A bulk donor with spin–orbit coupling along one axis, in a Zeeman field

In effective atomic units, H = ½p² + 1.5σ_yp_z − σ_z − 1/r, with Pauli matrices σ. Enclose E, the lowest level with L_z = m = 1 and even parity under z → −z combined with σ_z, in the 3D continuum.

Bounds, including intermediate ones, are rounded outwards (lower ones down, upper ones up). Gaps and percentages come from the printed numbers.

Without the attraction, H₀ has the lowest band ½p² − √((1.5p_z)² + 1²). At its minimum the spin makes an angle with the field whose cosine is 4/9, and the energy is E₀ = −1.5²/2 − 1²/4.5 = −97/72.

Absorbing the coupling into a matrix gauge field costs at most 2.25/2, so the diamagnetic inequality at m = 1 gives E ≥ −0.125 − 1.125 − 1 = −2.25. Giving 0.13p² to the attraction puts its lowest level in this sector, n = 2, at −0.125/0.26. Then the band of H₀ − 0.13p² starts at −1.5²/1.48 − 0.74·1²/4.5 ≥ −1.6848. Together, E ≥ −2.1656. From above, the trial function r e^(−λr) with nℓ, spin = 2p, ↑ has ⟨H⟩ = 0.5λ² − 0.5λ − 1, and λ = 0.5 gives E ≤ −1.125.

To prove E ≥ ε, show that H − ε has no negative eigenvalue. For a share t of the kinetic energy, write H − ε = [t(p² + λ²)/2 − 1/r] + W. The bracket is diagonal in the Sturmians, which are Coulomb functions with the common exponent λ and ⟨1/r⟩ = 1. Its entries are tλn − 1, with n = radial nodes + ℓ + 1, so only the first few are negative. If W ≥ 0, then W ≥ WP(PWP)⁻¹PW for any projector P (Aronszajn), and with P on a few Sturmians that leaves a finite matrix. For one function φ, with w = ⟨s, Wφ⟩ on each Sturmian s, the determinant changes sign, so that one negative eigenvalue is lifted, if ⟨φ, Wφ⟩ + Σw²/(tλn − 1) < 0. Sturmians left out of a table have w = 0.

Take t = 0.22, λ = 1.8 and ε = −1.98. Then the band of H₀ − 0.11p² starts at −1.5²/1.56 − 0.78·1²/4.5 ≥ −1.61565. That is at least ε + tλ²/2 = −1.6236, so W ≥ 0. For the single Sturmian φ with nℓ, spin = 2p, ↑,
  Wφ = [2.808/r + 0.36 + 1.5σ_yp_z − σ_z]φ.
The table has each operator's element between s and φ at λ = 1. By scaling, w is their sum with the weights 0.36/1.8 = 0.2, 1.5 and −1/1.8 ≈ −0.55556, plus 2.808 for s = φ.
s (nℓ, spin) | overlap | σ_yp_z | σ_z | w | tλn − 1 | w²/(tλn − 1)
2p, ↑ | 2 | 0 | 2 | 2.097 | −0.208 | −21.14
3p, ↑ | −1 | 0 | −1 | 0.3556 | 0.188 | 0.6726
3d, ↓ | 0 | −1 | 0 | −1.500 | 0.188 | 11.97
The last column and ⟨φ, Wφ⟩ = 2.097 add up to −6.4 < 0. That lifts the bracket's only negative entry, so E ≥ −1.98.

Now P takes all Sturmians with n ≤ N. The upper bound is Rayleigh–Ritz's in the same shells, with its own λ, and both are checked in interval arithmetic.
N | functions | λ | t | lower | upper | gap/binding | seconds, given λ
2 | 1 | 1.8 | 0.22 | −1.98 | −1.12 | 6.5 | 0.009
3 | 3 | 1.7 | 0.17 | −1.79 | −1.20 | 4.4 | 0.009
4 | 6 | 1.7 | 0.15 | −1.73 | −1.27 | 3.5 | 0.009
6 | 15 | 1.7 | 0.104 | −1.61 | −1.386 | 1.7 | 0.01
8 | 28 | 1.5 | 0.094 | −1.558 | −1.439 | 0.89 | 0.01
11 | 55 | 1.5 | 0.073 | −1.506 | −1.469 | 0.28 | 0.01
15 | 105 | 1.5 | 0.064 | −1.4841 | −1.4786 | 0.041 | 0.02
21 | 210 | 1.5 | 0.063 | −1.48037 | −1.480196 | 0.0013 | 0.05
29 | 406 | 1.5 | 0.063 | −1.48026607 | −1.48026472 | 1.0e-5 | 0.2
36 | 630 | 1.5 | 0.063 | −1.480265371 | −1.480265352 | 1.4e-7 | 0.5
The binding energy obeys 0.133043129 ≤ E₀ − E ≤ 0.133043149, and relative gaps use its lower end. The earlier lower bounds fall short of the best upper one by 579% (diamagnetic inequality), 515% (shared kinetic energy) and 376% (one-function projection).

Perturbation theory from −1/8 adds −1 at first order, and −1.125 (ℓ = 2) at second order. Its total, −2.250, is below the best lower bound by 579% of the binding energy.

Keeping only the lowest angular momenta, at N = 21 and the same λ, with t searched afresh:
max ℓ | its weight in ψ at N = 36 (uncertified) | lower | upper
1 | 0.0741 | −1.98 | −1.12
2 | 0.0531 | −1.79 | −1.20
3 | 0.2181 | −1.72 | −1.27
4 | 0.0854 | −1.64 | −1.34
5 | 0.2071 | −1.61 | −1.391

The best Ritz function's moments (uncertified), with the first trial's in brackets, are ⟨1/r⟩ ≈ 0.274 (0.250), ⟨r⟩ ≈ 4.64 (5.00), ⟨σ_yp_z⟩ ≈ −1.17 (0) and ⟨σ_z⟩ ≈ 0.463 (1.00).

Other levels, bounded the same way:
sector | level | lower | upper | level − E ≥ | ≤
m = 0, even parity | 1 | −1.98301 | −1.98300 | −0.50275 | −0.50273
m = 0, odd parity | 1 | −1.78376 | −1.78375 | −0.30350 | −0.30348
m = 1, odd parity | 1 | −1.47648 | −1.47647 | 0.00378 | 0.00380

The sector's lowest level of H + gσ_z is concave in g, and its slope is the mean ⟨σ_z⟩. So the chords between lower bounds at ±g and E ≤ −1.480265352 enclose that mean.
g | lower at g | lower at −g | mean ≥ | ≤
0.3 | −1.362638592 | −1.641231572 | 0.39 | 0.54
0.03 | −1.466587907 | −1.494374607 | 0.455 | 0.471
0.003 | −1.478878230 | −1.481656830 | 0.4623 | 0.4639